Barta's bound for the XXZ model on a polyhedron of 8 triangles, 4 quadrilaterals and 2 hexagons

For 14 spins 1/2, H = Σ (−SᵢˣSⱼˣ − SᵢʸSⱼʸ + SᵢᶻSⱼᶻ) over 26 bonds: the path 1–2–…–14, 1–4, 1–13, 2–12, 3–5, 3–7, 4–6, 5–7, 6–9, 8–11, 10–13, 10–14, 11–14, 12–14. Bound the lowest energy E with total Sᶻ = 0, and the step from E to the lowest energy with Sᶻ = 1.

Bounds are rounded outwards (lower ones down, upper ones up) unless marked “about”. Errors and the step's range come from the printed bounds.

Every exchange element is −1/2, though the graph has odd loops, so E ≥ min Hψ/ψ for any ψ > 0 on the 3432 configurations with 7 spins down. If a counts antiparallel bonds, ψ = 1 has Hψ/ψ = 6.5 − a. As a is at most 22 and averages 26×2×7×7/(14×13) = 14, −15.5 ≤ E ≤ −7.500.

Take ψ = tᵃ with t = 1.26. Exchanging an antiparallel bond's spins adds −½t^(the change in a) to the diagonal energy. The worst configuration at each a:
a | configurations | down spins of the worst | Hψ/ψ
22 | 4 | {1,3,5,6,8,10,12} | −4.5 − ½(4t⁻² + 4t⁻³ + 10t⁻⁴ + 4t⁻⁵) ≥ −9.374
20 | 16 | {1,3,4,6,8,10,12} | −3.5 − ½(t² + t⁻¹ + 7t⁻² + 4t⁻³ + 5t⁻⁴ + 2t⁻⁵) ≥ −9.202
19 | 32 | {1,3,6,7,10,11,12} | −3 − ½(2t + 2 + 2t⁻¹ + 8t⁻² + 4t⁻³ + t⁻⁴) ≥ −9.772
18 | 172 | {1,3,5,9,10,11,12} | −2.5 − ½(2t + 7 + 4t⁻² + 4t⁻³ + t⁻⁴) ≥ −9.718
17 | 224 | {1,2,5,6,8,10,11} | −2 − ½(2t² + 3t + 3 + 2t⁻¹ + 5t⁻² + 2t⁻³) ≥ −9.846
16 | 396 | {1,2,5,6,7,10,11} | −1.5 − ½(4t + 8 + 4t⁻¹) ≥ −9.608
15 | 592 | {1,2,4,6,8,10,11} | −1 − ½(t³ + 4t² + 3t + 4 + t⁻² + 2t⁻³) ≥ −9.881
14 | 644 | {2,3,5,9,10,11,12} | −0.5 − ½(t⁴ + 4t² + 2t + 7) ≥ −9.696
13 | 576 | {1,2,3,4,8,10,11} | −½(t⁴ + 2t³ + 5t² + t + 3 + t⁻¹) ≥ −9.757
12 | 340 | {1,2,3,4,8,9,10} | 0.5 − ½(t⁵ + 2t³ + 5t² + 2t + 2) ≥ −9.318
11 | 176 | {1,2,3,7,8,11,12} | 1 − ½(3t⁴ + 6t² + 2t) ≥ −8.804
10 | 148 | {2,3,5,7,8,11,12} | 1.5 − ½(6t⁴ + 4t²) ≥ −9.237
9 | 64 | {1,2,3,4,6,7,8} | 2 − ½(2t⁵ + t³ + t + 4 + t⁻²) ≥ −5.121
8 | 20 | {5…11} | 2.5 − ½(4t⁴ + 4t²) ≥ −5.717
7 | 16 | {1…5,7,8} | 3 − ½(2t⁵ + t³ + 4t²) ≥ −4.352
6 | 8 | {1,3…8} | 3.5 − ½(4t³ + 2) ≥ −1.501
4 | 4 | {1…7} | 4.5 − ½(4t⁵) ≥ −1.852
So E ≥ −9.881. Raising t worsens the row a = 15, and lowering it a = 17. Numerically, those values of a hold 13% and 17% of the true state's weight.

For comparison, H is half the sum of the stars of 3 and 4 bonds around every site, with the minima −(3 + 2)/4 and −(4 + 2)/4, so E ≥ ½(−4×1.25 − 10×1.5) = −10.

The eigenvector certifies −9.09749 ≤ E ≤ −9.09748. Barta's and Rayleigh's bounds, each optimized, with parameters counted after symmetry and errors relative to that upper end:
  tᵃ (1 parameter): −9.848 (8.2%) and −8.971 (1.4%)
  a factor per bond (5 parameters): −9.644 (6.0%) and −8.985 (1.2%)
  + pairs at distance 2 (10 parameters): −9.534 (4.8%) and −9.070 (0.30%)
  + all pairs (15 parameters, 0.1 s): −9.376 (3.1%) and −9.084 (0.15%)
Rayleigh's best t is about 1.323, and at its unrounded value Barta's bound is about −11.2.

With 6 spins down, such functions give [−9.175, −8.771]. So by them alone the step lies between −9.175 + 9.084 = −0.091 and −8.771 + 9.376 = 0.605, which doesn't even show its sign. That sector's eigenvector certifies [−8.80095, −8.80094], and the two eigenvectors narrow the difference to [0.29653, 0.29655].